Densest packings on the bcc lattice that avoid given separations

The infinite bcc lattice consists of the integer points (x, y, z) with all three coordinates even or all odd, with metric R² = x² + y² + z². Each site has an occupation n = 0 or 1. Pairs fall into symmetry classes, and no two particles may form a pair of an excluded class.

class | R² | example | pairs per site
1 | 3 | (0,0,0) to (1,1,1) | 4
3 | 8 | (0,0,0) to (2,2,0) | 6
4 | 11 | (0,0,0) to (3,1,1) | 12
6 | 16 | (0,0,0) to (4,0,0) | 3

Bound the greatest density θ of this hard-core gas, over all configurations, when the excluded classes are {4}, {1, 4}, {1, 3, 4} or {1, 3, 4, 6}.

An inequality that holds in every state of a small cluster can be averaged over all the cluster's symmetry images. That makes it a linear constraint on θ = ⟨n⟩ in any configuration, periodic or not. Below, a, b, c, … are the values on a cluster's sites, in order, and brackets give the classes of their pairs.

Excluding {4}.
On the pair a (0,0,0), b (3,1,1) [excluded], ⟨(1−a)(1−b)⟩ = 1 − 2θ ≥ 0. Hence θ ≤ 1/2.
With particles only where x ≡ 0 mod 2 (2-site cell, B2 order), θ = 1/2 is attained.

Excluding {1, 4}. The bound θ ≤ 1/2 still holds.
With the same packing, θ = 1/2 is attained.

Excluding {1, 3, 4}.
On the triangle a (0,0,0), b (2,2,0), c (1,1,1) [all pairs excluded], only one particle fits, so 1 − 3θ ≥ 0. Hence θ ≤ 1/3.
On a (0,0,−2), b (1,−1,−1), c (−1,1,−1), d (0,−2,0), e (−2,0,0), f (0,0,0), g (2,2,0), k (−1,−1,1), l (1,1,1), m (3,1,1), o (1,3,1), p (2,0,2), r (0,2,2), s (1,1,3), add these lines, whose means follow the arrows:
  −2(b + c + f + g + k + l + p + r) → −16θ
  2(br + cp + gk) − (am + ao + dm + ds + eo + es) → 0, in a further class 7, with R² = 19
Over 51 allowed states the least sum is −2, so 1 − 8θ ≥ 0. Hence θ ≤ 1/8.
With particles only at (0,0,0), with periods (2,2,2), (2,−2,2), (−2,2,2) (8-site cell, space group Im-3m), θ = 1/8 is attained.

Excluding {1, 3, 4, 6}.
On a (0,0,−2), b (2,0,−2), c (−1,1,−1), d (1,1,−1), e (3,1,−1), f (1,3,−1), g (0,−2,0), k (2,−2,0), l (0,0,0), m (2,0,0), o (0,2,0), p (2,2,0), r (−1,−1,1), s (1,−1,1), t (3,−1,1), u (−1,1,1), v (1,1,1), w (3,1,1), β (1,3,1), γ (0,0,2), ζ (2,0,2), η (0,2,2), κ (2,2,2), ξ (1,−1,3), π (1,1,3), add:
  14v + 6(f + ξ) − 9(d + l + m + o + p + s + u + w + β + γ + ζ + η + κ + π) → −100θ
  9(lm + lo + lγ + mp + mζ + op + oη + pκ + γζ + γη + ζκ + ηκ) − 6(df + fβ + sξ + ξπ) − 14(dv + sv + uv + vw + vβ + vπ) → 0, in a further class 2, with R² = 4
  9(lκ + mη + oζ + pγ) − 6(ak + bg + fu + fw + uξ + wξ) → 0, in a further class 5, with R² = 12
  3(aw + aβ + bu + bβ + gw + gπ + ku + kπ) − 3(at + br + ck + eg + fγ + fζ + oξ + pξ) → 0, in class 7
  6(aη + bκ + gη + kκ) − 6(dξ + fs + fπ + βξ) → 0, in a further class 8, with R² = 20
  3(aπ + bπ + gβ + kβ) − 3(aξ + bξ + fg + fk) → 0, in a further class 10, with R² = 27
Over 269 allowed states the least sum is −9, so 9 − 100θ ≥ 0. Hence θ ≤ 9/100.
With particles only at (0,0,0), (2,0,0), with periods (4,2,−2), (4,−2,2), (1,1,5) (24-site cell, space group C2/m), θ = 1/12, which is 1/150 short.

excluded classes | sites in the largest cluster that the bound uses | upper bound | packing's density | gap relative to that density
{4} | 2 | 1/2 | 1/2 | 0
{1, 4} | 2 | 1/2 | 1/2 | 0
{1, 3, 4} | 14 | 1/8 | 1/8 | 0
{1, 3, 4, 6} | 25 | 9/100 | 1/12 | 8.0%